Delsarte–Yudin bounds for 42 particles on the sphere S³ with the flat-topped repulsion exp(−(r/1.2)⁸)

N = 42 classical particles lie on the unit sphere in ℝ⁴, and r is the chord between two. The energy E sums exp(−(r/1.2)⁸) over all 861 pairs, and E₀ is its minimum. Particles may coincide.

Bounds are rounded outwards (lower ones down, upper ones up). Gaps and the slack on the trial come from the printed bounds, and shares of the slack are rounded so that they add up.

Write exp(−(r/1.2)⁸) as f(t), with t = x·y = 1 − r²/2. The zonal polynomials of S³ are P₁ = t, P₂ = (4t² − 1)/3, P₃ = 2t³ − t, P₄ = (16t⁴ − 12t² + 1)/5, P₅ = (16t⁵ − 16t³ + 3t)/3, … By the addition theorem, each structure factor S_k = 1 + (1/21) Σ_pairs P_k(t) is a sum of squares. For h = Σ c_k P_k,
E = 882 c₀ − 21 h(1) + Σ_pairs (f − h) + 21 Σ_(k≥1) c_k S_k,
so E₀ ≥ 882 c₀ − 21 h(1) if h ≤ f and c₁, c₂, … ≥ 0. Numerically f = 0.288 + 0.667 P₁ + 0.461 P₂ − 0.140 P₃ − 0.397 P₄ − 0.116 P₅ + 0.195 P₆ + … The negative P₃ term rules out h = f.

Linear programs find h, and interval arithmetic proves h ≤ f. The dual optimum (uncertified) gives a particle w partners at each contact point t, and its first negative S_k shows the least degree worth trying next.
degree | t (w) with w ≥ 0.01 | f(t) | lower bound | next S_k ≤ −0.002 (k ≤ 20) | seconds
1 | −0.024 (41) | 0.017 | 14.3 | S₂ = −13 | 0.04
2 | −1 (5.8), 0.036 (31.5), 1 (3.7) | <10⁻¹², 0.04, 1 | 103.53 | S₃ = −2.2 | 0.02
3 | −1 (5.3), 0 (31.5), 1 (4.3) | <10⁻¹², 0.024, 1 | 105.263 | – | 0.04

The best of 300 descents puts the particles on 8 sites, to within r = 0.02: 2 sites holding 6 and 6 sites holding 5. Pairs of sites lie at t = −1.000 (×4), −0.013 (×1), −0.007 (×8), −0.0002 (×2), 9×10⁻⁵ (×4), 0.007 (×8), 0.014 (×1). Its S_k start 0.030, 0.032, 0.069, 17, 0.037, 6.0. Its verified energy gives 105.263 ≤ E₀ ≤ 105.928. Relative to the upper bound, the gap is 87% at degree 1, 2.3% at 2 and 0.63% at 3.

A short certificate is exactly
h = 0.14314 + 0.4302 P₁ + 0.3568 P₂ + 0.0698 P₃,
with h ≤ f proved on 20 subintervals. It has h(1) = 0.99994 against f(1) = 1, so E₀ ≥ 105.250. Its slack on the trial is 0.678. From unrounded values, the S_k supply 90.4% of that, including S₁ (40.1%), S₂ (35.3%) and S₃ (15.0%). The table shares out the rest, assigning the trial's pairs to the nearest local minimum of f − h.
t | P₁, P₂, P₃ | f | h | pairs | share of slack
−1 | −1, 1, −1 | <10⁻¹² | −0.00006 | 110 | 1.3%
3×10⁻⁵ | 3×10⁻⁵, −0.333, −3×10⁻⁵ | 0.02422 | 0.02422 | 661 | 7.5%
1 | 1, 1, 1 | 1.00000 | 0.99994 | 90 | 0.8%

The same h gives E₀ ≥ 0.07157N² − 0.49997N for every N.
N | lower | trial's sites × occupancy | upper
40 | 94.513 | 1×6 + 6×5 + 1×4 | 95.422
41 | 99.810 | 1×6 + 7×5 | 100.215
42 | 105.250 | 2×6 + 6×5 | 105.928
43 | 110.834 | 3×6 + 5×5 | 111.663
44 | 116.560 | 4×6 + 4×5 | 117.420

Must particles come close? If all pairs have r ≥ r₀, h ≤ f is only needed there, and degree 20 gives E ≥ 105.297 for r₀ = 0.02, E ≥ 105.476 for r₀ = 0.05 and E ≥ 106.118 for r₀ = 0.1. The last exceeds the upper bound, so every ground state has a pair with r < 0.1.